Resonant atoms and molecules on the square brush at filling 1

Each site of the infinite square brush (a square lattice of A sites, each with one B site hanging from it) holds any number of atoms a and molecules b, with n = n_a + 2n_b. An A site (1/2 of all) has 4 square bonds and 1 pendant bond, and a B site has 1 pendant bond.
H = −Σ_square K_ij − 3 Σ_pendant K_ij + Σ u_i, with K_ij = a_i†a_j + ½b_i†b_j + h.c. and u = 30n(n − 1) − 30n_b − 15(b†a² + h.c.).
Bound e, the lowest energy per site at mean density ⟨n⟩ = 1.

Bounds and percentage ranges are rounded outwards (lower ends down, upper ends up). Gaps and other percentages come from the printed numbers.

Anderson's bound writes H as a sum of overlapping cluster Hamiltonians h, each at least its lowest level. A chemical potential handles the density: replacing u by v = u − 12n shifts e by −12. Each h conserves N = Σ n, so small N can be diagonalized (levels at or near the minimum are rounded down, to certified floors). For the tail of large N, h is bounded by a sum of one-site floors, since ±K_ij ≤ n_i + n_j, and b†a² + h.c. ≤ 4n_b + ¼n_a(n_a − 1) gives u ≥ −(285/4)n + (105/4)n².
A square bond has h = −K₁₂ + (1/7)(v₁ + v₂). On |b, 0⟩, |a, a⟩, |a², 0⟩ (symmetrized) it is [5/14, 0, −(15/7)√2; 0, −24/7, −2; −(15/7)√2, −2, 36/7]. For N = 0…6 the lowest levels are 0, −2.714, −3.9975, −3.11, −1.547, 10.493, 24.49. For whole n the floor is 3.75n² − (361/28)n ≥ 10n − 489/14 on each end, so h ≥ 10N − 489/7, which is at least 0.1428 from N = 7 on.
A pendant bond, from A to B, has h = −3K₁₂ + (3/7)v₁ + v₂. For N = 0…6 the lowest levels are 0, −13.127, −18.2733, −14.945, −7.389, 32.709, 89.48. For whole n the floor is 11.25n² − (1083/28)n ≥ 40n − 1887/14 on A and 26.25n² − 86.25n ≥ 40n − 147.5 on B, so h ≥ 40N − 1976/7, which is at least −2.2858 from N = 7 on.
So e ≥ 12 − 3.9975 + 1/2 × (−18.2733) ≥ −1.135.

Trial states bound e from above. The best Gutzwiller product of one-site states that was found has n = 1. On-site energy 0 and hopping 0 give e ≤ 0.000. Products of clusters of 2 sites, holding all the pendant bonds, give −0.396. Those of 4 sites, holding 1/4 of the square bonds and all the pendant bonds, give −0.419. A pair gas starts from n = 1 everywhere, each site in its lowest state, with energy 0. Exciting a bond to the normalized first-order correction to its two sites costs Δ = 30, with matrix element τ = 1.633 and 2√6 on square and pendant bonds. Let ψ be the square root of a distribution that excites disjoint bonds with weight y² each, y = 0.051 and 0.16. As ψ ≥ 0 and no off-diagonal element of H is positive, other hops can be dropped, and a bond that is excited with probability w adds at most w(Δ − 2τ/y). The monomer–dimer recursion gives w ≥ 0.002430 and 0.02471. With 1 and 1/2 bonds per site that adds at most −0.468, so e ≤ −0.468.

In the table, a cluster's bonds first have equal weights within a class, each with its share of its ends. Then each u, n and bond gets its own weight. The chemical potential is optimized for every entry. Sectors up to the listed N (lower for a row's smaller clusters) are certified one by one, on symmetric states, which hold the lowest level by Perron–Frobenius. Gaps from the reweighted bounds to −0.468 are relative to T = 0.912, the size of the retained hopping energy in the pair gas.
clusters | sites | N ≤ | states in the largest sector | e ≥ (equal) | e ≥ (reweighted) | gap | seconds
bonds | 2, 2 | 18 | 385 | −1.135 | −1.115 | 71% | 0.6
pairs of adjacent bonds of one class + pendant bonds | 3, 2 | 11 | 458 | −0.985 | −0.970 | 55% | 0.3
4-rings + pendant bonds | 4, 2 | 14 | 2028 | −0.899 | −0.896 | 47% | 0.5

For the 4-rings + pendant bonds, leaving the weights of n or of u unoptimized gives −0.896 or −0.899. With all weights free, also making equivalent sites agree on every P(n) up to n = 4 gives −0.885. Thus −0.885 ≤ e ≤ −0.468, and the Gutzwiller bound is too high by 51% to 98% of T.

With the hopping scaled by s, using reweighted 4-rings + pendant bonds:
s | e ≥ | Gutzwiller e ≤
1/4 | −0.057 | 0.000
1/2 | −0.226 | 0.000
3/4 | −0.507 | 0.000
5/4 | −1.383 | −0.072
3/2 | −1.957 | −0.318
2 | −3.319 | −1.140
As e is concave in s, the true hopping energy at s = 1 is at least (−3.319 + 0.468)/1 = −2.851 and at most (−0.468 + 0.057)/0.75 = −0.548.